Weighted cluster bounds for the extended Hubbard model of poly(butadiynylene o-phenylene)

An infinite chain of C10H4 units is modelled by one π orbital on each of the sites A, B, C, D, E, F, G, L, M, O (carbon). Each cell's bonds, with the far end's cell offset in brackets, are of seven types:
  α: A–B, C–D, with t = 3
  β: E–F, with t = 2.4
  γ: E–O, F–G, with t = 2.4
  δ: G–L, M–O, with t = 2.4
  ζ: L–M, with t = 2.4
  θ: B–C, with t = 2.2
  ι: D–E, F–A(1), with t = 2.2
Coordination numbers are 2 for A, B, C, D, G, L, M and O, and 3 for E and F.

  H = Σ_bonds [−t T_ij + V q_i q_j] + Σ_sites (U/2) q_i²,

with T_ij = Σ_σ (c†_iσ c_jσ + h.c.) and q_i = n_i − 1. Here V = 2 and U = 8. Energies are in eV. There are n = 11/10 electrons per site, or 11 per cell (the neutral chain has 10 per cell, so it is doped), and e is the ground-state energy per site. How well do clusters of 2 to 7 sites bound e from below?

Bounds are rounded outwards (lower ones down, upper ones up), and levels are rounded down unless marked “about”. Unless stated otherwise, gaps and percentages come from the printed numbers.

Single bonds. Sharing each site's terms equally among its bonds writes H − μ Σ q_i, with μ = 7, as a sum of two-site operators h.
  α, 2 per cell (1 = A, 2 = B): h = −3 T_12 + 2 q_1 q_2 + 2(q_1² + q_2²) − 3.5(q_1 + q_2). Its lowest level, with two electrons, is 1 − √37 ≥ −5.0828.
  β, 1 per cell (1 = E, 2 = F): h = −2.4 T_12 + 2 q_1 q_2 + (4/3)(q_1² + q_2²) − (7/3)(q_1 + q_2). Its lowest level, with two electrons, is −4.4783.
  γ, 2 per cell (1 = E, 2 = O): h = −2.4 T_12 + 2 q_1 q_2 + (4/3) q_1² + 2 q_2² − (7/3) q_1 − 3.5 q_2. Its lowest level, with two electrons, is −4.2854.
  δ, 2 per cell (1 = G, 2 = L): h = −2.4 T_12 + 2 q_1 q_2 + 2(q_1² + q_2²) − 3.5(q_1 + q_2). Its lowest level, with two electrons, is 1 − 0.2√601 ≥ −3.9031.
  ζ, 1 per cell (1 = L, 2 = M): the same h as δ.
  θ, 1 per cell (1 = B, 2 = C): h = −2.2 T_12 + 2 q_1 q_2 + 2(q_1² + q_2²) − 3.5(q_1 + q_2). Its lowest level, with three electrons, is −3.7.
  ι, 2 per cell (1 = D, 2 = E): h = −2.2 T_12 + 2 q_1 q_2 + 2 q_1² + (4/3) q_2² − 3.5 q_1 − (7/3) q_2. Its lowest level, with two electrons, is −3.8961.
A cell has ⟨Σ q_i⟩ = 1, so e ≥ [2 × (−5.0828) − 4.4783 + 2 × (−4.2854) + 2 × (−3.9031) − 3.9031 − 3.7 + 2 × (−3.8961) + 7]/10 ≥ −3.9417.

Upper bounds come from trial states. Uncorrelated sites, filled at random so as to minimize just the on-site terms, have energy 0.422. A Hartree–Fock state (local spins up to 0.16, a net spin of 0.05 per site, densities that differ by up to 0.10 on equivalent sites) gives e ≤ −1.6109. Matrix-product states of bond dimension 16, 40 and 100 give e ≤ −1.8166, −1.8525 and −1.8622. A gap is the distance from a lower bound to −1.8622, relative to the energy 0.422 + 1.8622 = 2.2842 gained over the uncorrelated sites.

Anderson's clusters. Averaging a ground state over the lattice's symmetries keeps its energy and gives equivalent terms equal means. The equivalent sites are A ~ D, B ~ C, E ~ F, G ~ O and L ~ M. So if a cluster operator h has the same total coefficient, for each type of term, as one cell of H − μ Σ q_i, then 10e − μ = ⟨h⟩, which is at least the lowest level λ of h over all sectors of particle number and Sᶻ. Each bound has its own best μ, and a cluster's means refer to a mixture of the lowest states of h with the right density. Several clusters (I, II, …) may share h, and then their λ add. In equal sharing, each of them counts once for every symmetric copy that it has per cell. The table gives the lower bound on e when each total is shared equally, and when the shares are optimized. Sites are named by position, so B1 is site B of cell 1.
row | sites | shape | bonds | largest sector | equal weights | optimized | gap | seconds
(a) | A0 B0 C0; E0 M0 O0; D0 E0 F0; G0 L0 M0 | path; path; path; path | 1α 1θ; 1γ 1δ; 1β 1ι; 1δ 1ζ | 9 | −3.0331 | −2.7394 | 38% | 0.6
(b) | A0 B0 C0; G0 L0 M0; D0 E0 O0; E0 F0 G0 | path; path; path; path | 1α 1θ; 1δ 1ζ; 1γ 1ι; 1β 1γ | 9 | −3.0545 | −2.7619 | 39% | 0.6
(c) | D0 E0 F0 O0; B0 C0 D0 E0; E0 L0 M0 O0 | star; path; path | 1β 1γ 1ι; 1α 1θ 1ι; 1γ 1δ 1ζ | 36 | −2.4973 | −2.2427 | 17% | 0.9
(d) | C0 D0 E0 F0 O0; E0 G0 L0 M0 O0; A0 B0 C0 D0 E0 | tree; path; path | 1α 1β 1γ 1ι; 1γ 2δ 1ζ; 2α 1θ 1ι | 100 | −2.3675 | −2.1376 | 12% | 2
(e) | C0 D0 E0 F0 M0 O0; E0 F0 G0 L0 M0 O0; A0 B0 C0 D0 E0 O0 | tree; 6-ring; path | 1α 1β 1γ 1δ 1ι; 1β 2γ 2δ 1ζ; 2α 1γ 1θ 1ι | 400 | −2.3313 | −2.0638 | 8.8% | 4
(f) | C0 D0 E0 F0 M0 O0; E0 F0 G0 L0 M0 O0; F0 A1 B1 C1 D1 E1 | tree; 6-ring; path | 1α 1β 1γ 1δ 1ι; 1β 2γ 2δ 1ζ; 2α 1θ 2ι | 400 | −2.3443 | −2.0496 | 8.2% | 4
(g) | C0 D0 E0 F0 L0 M0 O0; A0 B0 C0 D0 E0 M0 O0 | tree; path | 1α 1β 1γ 1δ 1ζ 1ι; 2α 1γ 1δ 1θ 1ι | 1225 | −2.2696 | −2.0668 | 9.0% | 8
(h) | C0 D0 E0 F0 L0 M0 O0; A0 B0 C0 D0 E0 F0 O0 | tree; tree | 1α 1β 1γ 1δ 1ζ 1ι; 2α 1β 1γ 1θ 1ι | 1225 | −2.2798 | −2.0548 | 8.4% | 9
Optimized, (c) with 4 sites beats every equal-weight row.

Number the sites as listed, from 1. Row (a) has bonds α 12, θ 23 in I, γ 13, δ 23 in II, β 23, ι 12 in III and δ 12, ζ 23 in IV. In its certificate, at μ = 2.58, h is the sum over rows of the coefficient times the average of the operators.
operators | equal share | mean at equal shares (uncertified) | optimized coefficient, rounded
T_ij on δ bonds, total −4.8:
  II: T_23 | 1/2 | 0.61 | −3.29
  IV: T_12 | 1/2 | 1.37 | −1.51
q_i² on A and D, total 8:
  I: q_1² | 1/2 | 0.41 | 4.3
  III: q_1² | 1/2 | 0.42 | 3.7
q_i² on B and C, total 8:
  I: q_2² | 1/2 | 0.42 | 8.08
  I: q_3² | 1/2 | 0.04 | −0.08
q_i² on E and F, total 8:
  II: q_1² | 1/3 | 0.43 | 2.36
  III: q_2² | 1/3 | 0.45 | 5.78
  III: q_3² | 1/3 | 0.21 | −0.14
q_i² on G and O, total 8:
  II: q_3² | 1/2 | 0.44 | 7.62
  IV: q_1² | 1/2 | 0.51 | 0.38
q_i² on L and M, total 8:
  II: q_2² | 1/3 | 0.08 | 1.37
  IV: q_2² | 1/3 | 0.45 | 4.91
  IV: q_3² | 1/3 | 0.56 | 1.72
q_i q_j on δ bonds, total 4:
  II: q_2 q_3 | 1/2 | −0.05 | 2.65
  IV: q_1 q_2 | 1/2 | −0.22 | 1.35
q_i on A and D, total −5.16:
  I: q_1 | 1/2 | 0.00 | −3.5
  III: q_1 | 1/2 | 0.12 | −1.66
q_i on B and C, total −5.16:
  I: q_2 | 1/2 | 0.00 | −5.31
  I: q_3 | 1/2 | 0.00 | 0.15
q_i on E and F, total −5.16:
  II: q_1 | 1/3 | −0.06 | −2.28
  III: q_2 | 1/3 | −0.07 | −2.95
  III: q_3 | 1/3 | 0.12 | 0.07
q_i on G and O, total −5.16:
  II: q_3 | 1/2 | 0.06 | −4.98
  IV: q_1 | 1/2 | 0.48 | −0.18
q_i on L and M, total −5.16:
  II: q_2 | 1/3 | −0.004 | −0.7
  IV: q_2 | 1/3 | 0.01 | −2.95
  IV: q_3 | 1/3 | 0.51 | −1.51
The terms that leave no choice add −6 T_12 − 2.2 T_23 + 4 q_1 q_2 + 2 q_2 q_3 on I; −4.8 T_13 + 4 q_1 q_3 on II; −2.4 T_23 − 4.4 T_12 + 2 q_2 q_3 + 4 q_1 q_2 on III; −2.4 T_23 + 2 q_2 q_3 on IV.
With 0, 1, 2, … electrons the lowest levels are about 26.96, 4.09, −9.450, −9.447, −9.453, −3.75, 9.64 on I; 25.96, 4.30, −7.30, −8.921, −8.923, −2.95, 10.04 on II; 19.88, 2.40, −7.713, −7.712, −7.714, −1.62, 10.80 on III; 15.00, 2.75, −3.25, −3.892, −3.889, −1.23, 5.72 on IV. The proved minima give e ≥ [−9.4526 − 8.9235 − 7.7144 − 3.8916 + 2.58]/10 ≥ −2.7403. A separate certificate, not shown, has less rounded coefficients, and its own minima over all particle numbers give −2.7394. Equal weights let ⟨T_12⟩ in IV exceed ⟨T_23⟩ in II by 0.76, and the optimum brings both to about 1.09.

Reweighting (a) gains 0.2937, or 25% of its gap at equal weights. By the unrounded bounds of separate runs, reweighting only q_i² gives 46% of that gain, only q_i gives 27%, only T_ij gives 11% and only q_i q_j gives 8%. Reweighting all but q_i² gives 34%, all but q_i gives 54%, all but T_ij gives 96% and all but q_i q_j gives over 99%.

The gap 0.8772 of (a) splits among the terms of H by the difference of their uncertified means:
term | coefficient per site | mean in the bound | in the best trial state | part of the gap
T_ij on α bonds | −0.6 | 1.7242 | 1.4022 | 0.1932
T_ij on β bonds | −0.24 | 0.9345 | 0.8389 | 0.0229
T_ij on γ bonds | −0.48 | 1.5749 | 1.0736 | 0.2406
T_ij on δ bonds | −0.48 | 1.0886 | 1.2950 | −0.0991
T_ij on ζ bonds | −0.24 | 1.4957 | 1.0247 | 0.1130
T_ij on θ bonds | −0.22 | 0.7612 | 0.8780 | −0.0257
T_ij on ι bonds | −0.44 | 1.6702 | 0.8946 | 0.3413
q_i² on E and F | 0.8 | 0.4015 | 0.3837 | −0.0142
q_i² on G and O | 0.8 | 0.4035 | 0.3405 | −0.0504
q_i q_j on α bonds | 0.4 | −0.2821 | −0.1833 | 0.0395
q_i q_j on γ bonds | 0.4 | −0.2510 | −0.1271 | 0.0496
q_i q_j on δ bonds | 0.4 | −0.1290 | −0.1620 | −0.0132
q_i q_j on ζ bonds | 0.2 | −0.1966 | −0.1166 | 0.0160
q_i q_j on ι bonds | 0.4 | −0.2790 | −0.0942 | 0.0739
Five smaller terms, not listed, make up −0.0103. These approximate parts add up to 0.8771.

Result: −2.0496 ≤ e ≤ −1.8622 eV, a gap of 8.2%. The lower bound comes from row (f), by a separate certificate that is not shown. The best mean-field energy found, −1.6109, is too high by 0.2513 to 0.4387.